Order of two Bloch levels at Γ in a body-centred tetragonal lattice with space group I4₁/a

A particle in the infinite continuum has H = −∇² + V, with

V = C₁ − 0.4 C₂
C₁ = cos x cos z + sin y sin z
C₂ = sin(2x + y) sin 3z + cos(x − 2y) cos 3z

The coordinates are the phases bᵢ·r of the conventional cell's reciprocal basis, so ∇² = ∂x² + ∂y² + 0.25∂z², with energies in units of ħ²b₁²/2m. Reciprocal vectors G = (h, j, l) have integer entries with h + j + l even, and |G|² = h² + j² + 0.25l².

At Bloch vector k = (0, 0, 0), sector A is even under (x, y, z) → (−x, −y, −z), and odd under (−y + π/2, x + π/2, −z + π/2). Sector B is even under (−y + π/2, x + π/2, −z + π/2), and odd under (y + π/2, −x + π/2, z + π/2). Bound their lowest levels, E_A and E_B, and Δ = E_B − E_A.

Bounds are rounded outwards (lower ones down, upper ones up). Percentages and bounds on Δ come from the printed numbers.

Term by term V ≥ −(1×2 + 0.4×2) = −2.8, and subdividing the cell proves V ≥ v = −1.41.

Sector A has symmetrized waves of kinetic energy 1, 1.25, 3, …, of which 14 are needed.

function | kinetic energy t | mean square
f₁ = cos 2z | 1 | 1/2
f₂ = cos x cos z − sin y sin z | 1.25 | 1/2
f₃ = sin x cos y sin 2z | 3 | 1/8
f₄ = cos x cos 3z + sin y sin 3z | 3.25 | 1/2
f₅ = cos 2x + cos 2y | 4 | 1
f₆ = cos 2x cos 2z − cos 2y cos 2z | 5 | 1/2
f₇ = sin(2x + y) sin z + cos(x − 2y) cos z | 5.25 | 1/2
f₈ = cos x sin y sin 4z | 6 | 1/8
f₉ = cos 2x cos 4z + cos 2y cos 4z | 8 | 1/2
f₁₀ = cos 2x cos 2y cos 2z | 9 | 1/8
f₁₁ = sin(3x + y) sin 2z − sin(x − 3y) sin 2z | 11 | 1/2
f₁₂ = sin(2x + y) sin 5z + cos(x − 2y) cos 5z | 11.25 | 1/2
f₁₃ = sin 2x sin 2y cos 4z | 12 | 1/8
f₁₄ = sin(3x + y) sin 4z + sin(x − 3y) sin 4z | 14 | 1/2

C₁f₁ = (1/2) f₂ + (1/2) f₄
C₂f₁ = (1/2) f₇ + (1/2) f₁₂
Vf₁ = 0.5 f₂ + 0.5 f₄ − 0.2 f₇ − 0.2 f₁₂
C₁f₂ = (1/2) f₁ + (1/4) f₅ + (1/4) f₆
C₂f₂ = (1/2) f₃ − (1/4) f₆ + (1/2) f₈ + (1/4) f₉ + (1/2) f₁₀ + (1/4) f₁₁ + (1/2) f₁₃ + (1/4) f₁₄
Vf₂ = 0.5 f₁ − 0.2 f₃ + 0.25 f₅ + 0.35 f₆ − 0.2 f₈ − 0.1 f₉ − 0.2 f₁₀ − 0.1 f₁₁ − 0.2 f₁₃ − 0.1 f₁₄

So f₁ has energy θ = 1, and squared couplings (after normalization) w₂ = 0.5² = 0.25, w₄ = 0.5² = 0.25, w₇ = 0.2² = 0.04 and w₁₂ = 0.2² = 0.04. Orthogonal to f₁ and f₂, H ≥ t + v ≥ 3 − 1.41 = 1.59. So E = 0.44 is a lower bound if the Schur complement of H − E on f₁ and f₂ is nonnegative. Each other function lowers that by at most the product of its couplings over t + v − E, which leaves 1/2 × [[a, b], [b, c]], with
a = 0.56 − 0.25/1.4 − 0.04/3.4 − 0.04/9.4 ≥ 0.365
c = 0.81 − 0.01/1.15 − 0.125/2.15 − 0.1225/3.15 − 0.01/4.15 − 0.01/6.15 − 0.01/7.15 − 0.01/9.15 − 0.01/10.15 − 0.01/12.15 ≥ 0.695
b = 0.5
As a > 0 and ac ≥ b², E_A ≥ 0.44. From above, f₁ + u f₂ has energy (1 + u + 1.25 u²)/(1 + u²), and u = −0.78 gives E_A ≤ 0.61.

Sector B starts at t = 1, 1.25, 2, …, of which 14 are needed.

function | t | mean square
g₁ = sin 2z | 1 | 1/2
g₂ = cos x sin z + sin y cos z | 1.25 | 1/2
g₃ = cos x sin y | 2 | 1/4
g₄ = sin x cos y cos 2z | 3 | 1/8
g₅ = cos x sin 3z − sin y cos 3z | 3.25 | 1/2
g₆ = cos 2x sin 2z − cos 2y sin 2z | 5 | 1/2
g₇ = sin(2x + y) cos z − cos(x − 2y) sin z | 5.25 | 1/2
g₈ = cos x sin y cos 4z | 6 | 1/8
g₉ = cos 2x sin 4z + cos 2y sin 4z | 8 | 1/2
g₁₀ = cos 2x cos 2y sin 2z | 9 | 1/8
g₁₁ = sin(3x + y) cos 2z − sin(x − 3y) cos 2z | 11 | 1/2
g₁₂ = sin(2x + y) cos 5z − cos(x − 2y) sin 5z | 11.25 | 1/2
g₁₃ = sin 2x sin 2y sin 4z | 12 | 1/8
g₁₄ = sin(3x + y) cos 4z + sin(x − 3y) cos 4z | 14 | 1/2

C₁g₁ = (1/2) g₂ + (1/2) g₅
C₂g₁ = (1/2) g₇ − (1/2) g₁₂
Vg₁ = 0.5 g₂ + 0.5 g₅ − 0.2 g₇ + 0.2 g₁₂
C₁g₂ = (1/2) g₁ + g₃ + (1/4) g₆
C₂g₂ = (1/2) g₄ + (1/4) g₆ − (1/2) g₈ + (1/4) g₉ − (1/2) g₁₀ + (1/4) g₁₁ + (1/2) g₁₃ − (1/4) g₁₄
Vg₂ = 0.5 g₁ + g₃ − 0.2 g₄ + 0.15 g₆ + 0.2 g₈ − 0.1 g₉ + 0.2 g₁₀ − 0.1 g₁₁ − 0.2 g₁₃ + 0.1 g₁₄

Here θ = 1, and w₂ = 0.5² = 0.25, w₅ = 0.5² = 0.25, w₇ = 0.2² = 0.04 and w₁₂ = 0.2² = 0.04. Keeping g₁ and g₂, with E = 0.03 below 2 − 1.41:
a = 0.97 − 0.25/1.81 − 0.04/3.81 − 0.04/9.81 ≥ 0.817
c = 1.22 − 0.5/0.56 − 0.01/1.56 − 0.0225/3.56 − 0.01/4.56 − 0.01/6.56 − 0.01/7.56 − 0.01/9.56 − 0.01/10.56 − 0.01/12.56 ≥ 0.306
b = 0.5
As a > 0 and ac ≥ b², E_B ≥ 0.03. From above, g₁ + u g₂ has energy (1 + u + 1.25 u²)/(1 + u²), and u = −0.78 gives E_B ≤ 0.61.

So far −0.58 ≤ Δ ≤ 0.17, which leaves the order open. Now let P project on a sector's n functions of least kinetic energy, listed above or not. Ritz's upper bound ignores the rest. Schur's lower bound keeps the couplings to them, but lowers V to −1.41 among them. Aronszajn's lowers W = V + 1.41 ≥ 0 to WP(PWP)⁻¹PW, and also bounds the second level, which Temple's inequality needs.

sector | n | Ritz (upper) | Schur | Aronszajn | Temple | (upper − best lower)/splitting | time
A | 1 | 1.00 | −0.37 | −0.20 | no bound | 1244% | 4 ms
A | 3 | 0.61 | 0.44 | 0.46 | 0.19 | 155% | 5 ms
A | 8 | 0.5203 | 0.5150 | 0.5152 | 0.4737 | 5.3% | 5 ms
A | 20 | 0.5188 | 0.5153 | 0.5153 | 0.4853 | 3.6% | 6 ms
A | 44 | 0.515688 | 0.515671 | 0.515672 | 0.515401 | 0.017% | 11 ms
A | 98 | 0.51567319 | 0.51567307 | 0.51567307 | 0.51566960 | 0.00012% | 28 ms
B | 1 | 1.00 | −0.37 | −0.20 | no bound | 1244% | 4 ms
B | 3 | 0.462 | 0.383 | 0.393 | 0.208 | 72% | 4 ms
B | 8 | 0.4236 | 0.4187 | 0.4188 | 0.3663 | 5.0% | 6 ms
B | 18 | 0.4226 | 0.4188 | 0.4189 | 0.3744 | 3.8% | 7 ms
B | 40 | 0.419206 | 0.419189 | 0.419190 | 0.418829 | 0.017% | 8 ms
B | 89 | 0.41919124 | 0.41919111 | 0.41919111 | 0.41918582 | 0.00013% | 20 ms

Hence −0.09648208 ≤ Δ ≤ −0.09648183, and B is lower. Among all the levels at this k (uncertified), E_A is band 3 and E_B is band 2.

First-order perturbation theory gives Δ = 0, missing the splitting. Second order gives 1 − 0.25/0.25 − 0.25/2.25 − 0.04/4.25 − 0.04/10.25 ≈ −0.124 for A, which is provably too low, by about 663% of |Δ|. For B it gives 1 − 0.25/0.25 − 0.25/2.25 − 0.04/4.25 − 0.04/10.25 ≈ −0.124, which is provably too low, by about 563% of |Δ|.

Against E_A ≈ 0.515673, at n = 8 the Ritz value, 0.520257, is 0.004584 too high and the Schur bound, 0.515083, is 0.000590 too low. The omitted part of the state has mean kinetic energy 11 and mean potential −0.3 (uncertified), where the bound assumes −1.41. Giving every omitted function the least of their kinetic energies, 6, makes the Schur bound 0.508962, which multiplies its error by 11. Using the floor −2.8 instead makes the Schur bound 0.514062, which multiplies its error by 2.7.